A particle in a heptomino

· A B ·
· · C D
E F G ·

A to G are unit squares. Bound the lowest eigenvalue λ of the continuum −∇² in the lettered region, with ψ = 0 on its walls. Where is the coarse lower bound's slack?

Bounds are rounded outwards (lower ones down, upper ones up). Gaps come from the printed bounds.

Enlarging the region lowers λ, so the enclosing 4×3 box gives λ ≥ π²(1/16 + 1/9) ≥ 1.713. Rounding it into a disc of the same area 7 also lowers it (Faber–Krahn), so λ ≥ 2.4048²π/7 ≥ 2.595. Along a wall-to-wall chord of length ℓ, the kinetic energy is at least π²/ℓ² per unit probability. Summed over the axis-parallel chords through a point, 1/ℓ² is 1/9 + 1/9 = 2/9 in G; 1/9 + 1/4 = 13/36 in B and C; 1/9 + 1 = 10/9 in E and F; 1/4 + 1 = 5/4 in A and D. So λ ≥ 2π²/9 ≥ 2.193.

The inscribed 1×3 rectangle BCG gives λ ≤ 10π²/9 ≤ 10.97. A better trial state mixes the normalized ground states of four rectangles, each extended by zero: u₁ on BCG (1×3, level 10.97), u₂ on EFG (3×1, level 10.97), u₃ on AB (2×1, level 12.34) and u₄ on CD (2×1, level 12.34). Where they overlap, (∫uᵢuⱼ, ∫∇uᵢ·∇uⱼ) is (0.128, 0.282) for u₁u₂; (0.214, 0.767) for u₁u₃; (0.429, 1.54) for u₁u₄. These are rounded to the safe side, and ψ = 10u₁ + 4u₂ + 3u₃ + 6u₄ has ∫ψ² ≥ 235.56 and ∫|∇ψ|² ≤ 2081.2, so λ ≤ 8.836.

Hersch's method gives each shared edge its own number p, and adds p∫ψ² over that edge to the energy on one side and −p∫ψ² on the other, which changes nothing in total. Each square then separates into intervals with these Robin coefficients at their ends (∞ at walls), and λ is at least the lowest square's level. The table gives each interval's two coefficients and its ground state, with rounded constants and coordinates measured within the square, and adds up the exact levels, each rounded down.

square | x ends: ground state | y ends: ground state | level ≥
A | (∞, −1.9): sinh(1.80x) | (∞, ∞): sin(πy) | −3.24 + 9.86 = 6.62
B | (1.9, ∞): sin(2.27(1−x)) | (−0.6, ∞): sin(1.05(1−y)) | 5.14 + 1.10 = 6.24
C | (∞, 1.9): sin(2.27x) | (0.6, 0.6): cos(1.04y − 0.52) | 5.14 + 1.08 = 6.22
D | (−1.9, ∞): sinh(1.80(1−x)) | (∞, ∞): sin(πy) | −3.24 + 9.86 = 6.62
E | (∞, −1.9): sinh(1.80x) | (∞, ∞): sin(πy) | −3.24 + 9.86 = 6.62
F | (1.9, −1.9): exp(1.9x) | (∞, ∞): sin(πy) | −3.61 + 9.86 = 6.25
G | (1.9, ∞): sin(2.27(1−x)) | (∞, −0.6): sin(1.05y) | 5.14 + 1.10 = 6.24

Hence λ ≥ 6.22, set by C. Subdividing tightens this. Each row below uses the optimal p on its grid for the lower bound, and Rayleigh–Ritz with piecewise biquadratic functions for the upper one. Graded parts grow as 1:3:5:… from both ends.

parts per side | numbers p | functions | lower | upper | gap/upper | time
1 | 6 | 13 | 6.29 | 7.75 | 19% | 5 ms
2 equal | 40 | 81 | 6.73 | 7.62 | 12% | 8 ms
4 equal | 192 | 385 | 7.11 | 7.54 | 5.7% | 20 ms
8 equal | 832 | 1665 | 7.32 | 7.51 | 2.5% | 60 ms
8 graded | 832 | 1665 | 7.400 | 7.493 | 1.2% | 50 ms
16 graded | 3456 | 6913 | 7.463 | 7.490 | 0.36% | 0.3 s

The certificate's 6.22 closes 74% of the gap between Faber–Krahn's 2.595 and the upper bound 7.490.

With undivided squares, the best p makes all 7 levels equal, and their Lagrange multipliers act as probabilities. On the best trial state the 7 inequalities have a total slack of 7.490 − 6.29 ≈ 1.2. The shares, uncertified, are:

square | multiplier | trial probability | slack
C | 49.6% | 53.7% | 46.7%
G | 16.4% | 16.4% | 23.3%
B | 15.7% | 15.5% | 22.0%
D | 10.7% | 9.4% | 3.9%
F | 4.1% | 2.8% | 2.2%
A | 3.4% | 2.1% | 1.9%
E | 0.1% | 0.1% | <0.1%